Six neutrons in the 0j15/2 shell with a Gaussian force: bounds on the lowest I = 15 level

Six neutrons occupy one j = 15/2 orbit, a finite basis of 16 states. In MeV,
H = −2 n₀ − 1.78 n₂ − 1.39 n₄ − 1.01 n₆ − 0.71 n₈ − 0.51 n₁₀ − 0.36 n₁₂ − 0.21 n₁₄,
where n_J counts the pairs of angular momentum J = 0, 2, …, 14. The pair energies come, scaled and rounded, from an attraction ∝ exp(−r²/μ²) that acts only in even partial waves, with μ = 2 in units of the oscillator length. Bound E, the lowest of the 15 levels with total spin I = 15.

Bounds are rounded outwards (lower ones down, upper ones up), and the certificate's collected terms down. Gaps and percentages come from the printed numbers.

⟨H⟩ depends only on the mean n_J ≥ 0, so minimizing it under any conditions that every state obeys bounds E from below. There are 6·5/2 = 15 pairs, so E ≥ 15·(−2) = −30. Written as a sum over pairs, I² fixes X = 6 n₂ + 20 n₄ + 42 n₆ + 72 n₈ + 110 n₁₀ + 156 n₁₂ + 210 n₁₄ at I(I + 1) + 6·4·j(j + 1) = 240 + 1530 = 1770. These sum rules give −14.92, at n₀ = 46/7 and n₁₄ = 59/7.

The square of the rank-k multipole operator (k = 2, …, 15) can't be negative. Recoupled into pairs, it is G_k = 6 + 2 Σ R_k(J) n_J ≥ 0, with R_k(J) = −16{15/2 15/2 J; 15/2 15/2 k} (a 6j symbol). With v particles unpaired (the seniority), the quasi-spin Casimir gives n₀ = (6 − v)(12 − v)/32. The levels divide into 3 with v = 4 and 12 with v = 6, so n₀ ≤ 1/2.

Of these 15 inequalities the minimum violates eight. Each step imposes the violated one that raises the bound most. Only the closest runners-up are named, and bounds come from the unrounded minima.
1. G₃ = 6 − (881790 n₀ + 642694 n₂ + 194470 n₄ − 236642 n₆ − 400722 n₈ − 164970 n₁₀ + 294294 n₁₂ + 248430 n₁₄)/440895 is −11.9 there. Imposing G₃ ≥ 0 gives E ≥ −11.59, at n₀ ≈ 3.34, n₈ ≈ 4.92 and n₁₄ ≈ 6.74. In its place, G₁₅ (which was −7.1) would give −12.48, G₅ (which was −15) would give −12.72 and n₀ ≤ 1/2 would give −13.86.
2. G₅ = 6 − (25194 n₀ + 9386 n₂ − 8758 n₄ − 7462 n₆ + 6738 n₈ + 4914 n₁₀ − 9438 n₁₂ + 11154 n₁₄)/12597 is −9.28 there. Imposing G₅ ≥ 0 gives E ≥ −11.50, at n₀ ≈ 1.58, n₄ ≈ 1.91, n₆ ≈ 4.08 and n₁₄ ≈ 7.43. In its place, n₀ ≤ 1/2 would give −11.51, G₇ (which was −2.5) would give −11.55 and G₁₃ (which was −3.2) would give −11.55.
3. G₄ = 6 + (529074 n₀ + 297882 n₂ − 57214 n₄ − 233478 n₆ − 82278 n₈ + 179010 n₁₀ + 85722 n₁₂ − 248430 n₁₄)/264537 is −1.83 there. Imposing G₄ ≥ 0 gives E ≥ −11.36, at n₀ ≈ 1.41, n₄ ≈ 2.64, n₆ ≈ 2.78, n₁₀ ≈ 1.17 and n₁₄ ≈ 7.01. In its place, n₀ ≤ 1/2 would give −11.50.
4. Imposing n₀ ≤ 1/2 gives E ≥ −11.36, at n₀ = 1/2, n₂ ≈ 1.69, n₄ ≈ 1.54, n₆ ≈ 3.12, n₁₀ ≈ 1.13 and n₁₄ ≈ 7.02.
Now all 15 hold. For a certificate, subtract the conditions with rounded multipliers, collect terms, and give all 15 pairs the lowest coefficient:
H ≥ H − 0.2852 G₃ − 0.07107 G₅ − 0.07765 G₄ − 0.0003332 (1/2 − n₀) − 0.007281 (X − 1770)
≥ 10.2836 − 1.4425 n₀ − 1.4425 n₂ − 1.4425 n₄ − 1.4425 n₆ − 1.4313 n₈ − 1.4425 n₁₀ − 1.3839 n₁₂ − 1.4425 n₁₄
≥ 10.2836 − 15·1.4425 ≥ −11.36.
Leaving out one group at a time, the linear program falls to −13.86 without the odd-rank G_k, to −11.50 without the even-rank G_k and by just 0.0003 (before rounding) without seniority.

Trial states in this sector bound E from above. One of greatest G₂, with n_J ≈ 0.15, 1.23, 1.50, 1.80, 1.63, 1.58, 2.36, 4.75, gives E ≤ −10.19. The best I = 15 vector in 98 determinants (20 ms), with n_J ≈ 0.12, 1.34, 1.45, 1.71, 1.63, 1.61, 2.45, 4.69, gives E ≤ −10.21. The best vector's excess of 1.15 MeV over −11.36 comes from the certificate's terms (multiplier times value in the unrounded state), led by 0.2852·1.89 for G₃ (47%), 0.07765·2.90 for G₄ (20%), 0.07107·2.97 for G₅ (18%) and 0.0586·2.45 for n₁₂ (12%).

For O of the form a†a†a† (T1) or a†a†a (T2), the three-body terms of O†O + OO† ≥ 0 cancel, which leaves 40 matrix conditions on the n_J, of size ≤ 8. Step 4 violates 15, above all T2 at rank 9/2. That one implies 13 n₀ + 23 n₂ + 33 n₄ + 29 n₆ + 12 n₈ + 19 n₁₀ + 112 n₁₂ − 73 n₁₄ ≥ 0, where step 4 has −304, and this cut alone gives −11.00. With all 40, a minimum (uncertified) has n_J ≈ 0.50, 1.30, 1.60, 1.61, 1.36, 1.28, 2.20, 5.15.
conditions | E ≥ | gap | time
sum rules | −14.92 | 518% | <1 ms
linear program | −11.36 | 126% | 2 ms
+ T1 | −11.24 | 113% | 30 ms
+ T2 | −10.67 | 51% | 50 ms
Gaps to the upper bound are shares of the 0.91 MeV of binding below −9.30, the mean energy of all states. So −10.67 ≤ E ≤ −10.21 MeV, with the lower bound from the T2 row, whose own certificate isn't printed.

Nearby spins have these numbers of levels, two lower bounds and upper bound.
I | levels | linear program | + T1, T2 | E ≤
11 | 18 | −12.14 | −11.47 | −11.09
12 | 23 | −11.97 | −11.31 | −10.96
13 | 17 | −11.78 | −11.10 | −10.72
14 | 19 | −11.58 | −10.91 | −10.54
15 | 15 | −11.36 | −10.67 | −10.21
16 | 16 | −11.13 | −10.43 | −10.08
17 | 11 | −10.88 | −10.18 | −9.65
18 | 13 | −10.61 | −9.91 | −9.56
A further trial vector, of unrestricted spin, puts the ground state at or below −12.43. Run on all 30 possible spins, listed or not, the linear program leaves I ≤ 9 for it, the least bound among the rest being −12.30 at I = 10. Adding T1 and T2 proves that I = 0, the least bound among the rest being −12.40 at I = 2.